The equation of state of the extended Hubbard model on the square lattice of staggered dimers

Spin-½ electrons move on an infinite two-dimensional lattice with sites A and B in each cell. Each cell's bonds, with the far end's cell offset in brackets, are of three types:
  α (dimers): A–B, with t = 1, V = −0.5
  β (between dimers): B–A(1,0), B–A(0,1), with t = 0.3, V = −0.15
  γ (between dimers): B–A(1,1), with t = 0.3, V = −0.15
Each site has four bonds.

  H = Σ_bonds [−t T_ij + V n_i n_j] + Σ_sites U d_i,

with T_ij = Σ_σ (c†_iσ c_jσ + h.c.), n_i = n_i↑ + n_i↓ and d_i = n_i↑ n_i↓. Here U = 2. Let e(n) be the ground-state energy per site at n electrons per site. What do bounds on it prove about the chemical potential, the charge gap at n = 1/2 and phase separation?

Bounds are rounded outwards (lower ones down, upper ones up), and the lines' intercepts down; a tiny safety margin can shift even round values. Percentages come from the printed numbers.

Lower bounds come from Anderson's argument. In a symmetry-averaged state equivalent terms have equal means, so one cell of H − μ Σ n_i has the same mean as any cluster operator h with the same total coefficient for each type of term. That mean is at least the lowest level of h over all particle numbers. All sites are equivalent. The coefficients are optimized on the sites B00 A01 B01 A11, and then on A00 B00 A01 B01 A10 B10 A11 B11, there with T_ij and S_i·S_j allowed on further pairs (S_i the spin at i), in 4 s a point. Sites are named by position, so B10 is site B of cell (1,0). Upper bounds are from mean-field states or strips in matrix-product states of bond dimension up to 64. The gap between the two is given relative to the energy that the upper bound gains over uncorrelated sites, filled at random so as to minimize just the on-site terms.

At n = 1/2, with sites numbered from 1 as listed, the coefficients on four sites, at μ = −0.94, round to
  h = −T_23 − 0.6(T_12 + T_34)/2 − 0.3 T_14 + 1.24(d_1 + d_4)/2 + 2.76(d_2 + d_3)/2 − 0.5 n_2 n_3 − 0.3(n_1 n_2 + n_3 n_4)/2 − 0.15 n_1 n_4 + 0.29(n_1 + n_4)/2 + 1.59(n_2 + n_3)/2.
With 0, 1, 2, … electrons the lowest levels are about 0.00, −0.48, −0.909, −0.80, −0.70, −0.24, 0.29, 2.02, 3.96. The proved minimum gives e ≥ [−0.9087 − 0.94]/2 ≥ −0.925.

The table's other lower bounds, including all those on 8 sites, come from separate certificates that are not shown. Unless stated otherwise, what follows uses the better lower bound in each row. Each certificate holds at every density, as a line of slope μ below e(n).
n | lower bound, 4 sites | lower bound, 8 sites | upper bound | uncorrelated sites | gap | the better bound's line
1/4 | −0.476 | −0.470 | −0.391 | −0.030 | 22% | −0.135 − 1.341n
1/2 | −0.925 | −0.746 | −0.664 | −0.119 | 15% | −0.249 − 0.994n
3/4 | −1.106 | −0.969 | −0.877 | −0.267 | 15% | −0.402 − 0.757n
1 | −1.283 | −1.135 | −1.070 | −0.475 | 11% | −1.187 + 0.052n
5/4 | −1.081 | −0.944 | −0.852 | −0.242 | 15% | −2.014 + 0.856n
3/2 | −0.875 | −0.696 | −0.614 | −0.069 | 15% | −2.337 + 1.094n
7/4 | −0.401 | −0.395 | −0.316 | 0.045 | 22% | −2.879 + 1.419n
Exactly, e(0) = 0 and e(2) = 0.1.

Since e is convex, its slopes on either side of n lie between those of any chords to a lower and a higher density. The best chords give:
  n = 1/4: μ ≥ (−0.470 − 0)/0.25 ≥ −1.88 and μ ≤ (−0.877 + 0.470)/0.5 ≤ −0.81
  n = 1/2: μ ≥ (−0.746 + 0.391)/0.25 ≥ −1.42 and μ ≤ (−1.070 + 0.746)/0.5 ≤ −0.64
  n = 3/4: μ ≥ (−0.969 + 0.391)/0.5 ≥ −1.16 and μ ≤ (−1.070 + 0.969)/0.25 ≤ −0.40
  n = 1: μ ≥ (−1.135 + 0.664)/0.5 ≥ −0.95 and μ ≤ (−0.614 + 1.135)/0.5 ≤ 1.05
  n = 5/4: μ ≥ (−0.944 + 1.070)/0.25 ≥ 0.50 and μ ≤ (−0.316 + 0.944)/0.5 ≤ 1.26
  n = 3/2: μ ≥ (−0.696 + 1.070)/0.5 ≥ 0.74 and μ ≤ (−0.316 + 0.696)/0.25 ≤ 1.52
  n = 7/4: μ ≥ (−0.395 + 0.852)/0.5 ≥ 0.91 and μ ≤ (0.1 + 0.395)/0.25 ≤ 1.98
The charge gap at n = 1/2, the jump of the slope, is at most −0.64 + 1.42 = 0.78. Chords cannot show that it is positive.

If two densities coexist, e is linear between them. That rules out these pairs, and any that enclose them:
  0 and 1/2: mixed with weights 1/2 and 1/2, they have energy at least −0.373, but e(1/4) ≤ −0.391;
  3/4 and 5/4: mixed with weights 1/2 and 1/2, they have energy at least −0.957, but e(1) ≤ −1.070;
  3/2 and 2: mixed with weights 1/2 and 1/2, they have energy at least −0.298, but e(7/4) ≤ −0.316.

At a given μ the density minimizes e − μn. A line a + sn and a trial value Φ of e − μn then require a + (s − μ)n ≤ Φ.
  At μ = −0.8 the state with n = 3/4 reaches −0.277, so n ≥ (−0.277 + 0.135)/(−1.341 + 0.8) ≥ 0.26 and n ≤ (−0.277 + 2.014)/(0.856 + 0.8) ≤ 1.05.
  At μ = −0.2 the state with n = 1 reaches −0.870, so n ≥ (−0.870 + 0.402)/(−0.757 + 0.2) ≥ 0.84 and n ≤ (−0.870 + 2.014)/(0.856 + 0.2) ≤ 1.09.
  At μ = 0.3 the state with n = 1 reaches −1.370, so n ≥ (−1.370 + 0.402)/(−0.757 − 0.3) ≥ 0.91 and n ≤ (−1.370 + 2.014)/(0.856 − 0.3) ≤ 1.16.
  At μ = 0.9 the state with n = 5/4 reaches −1.977, so n ≥ (−1.977 + 0.402)/(−0.757 − 0.9) ≥ 0.95 and n ≤ (−1.977 + 2.879)/(1.419 − 0.9) ≤ 1.74.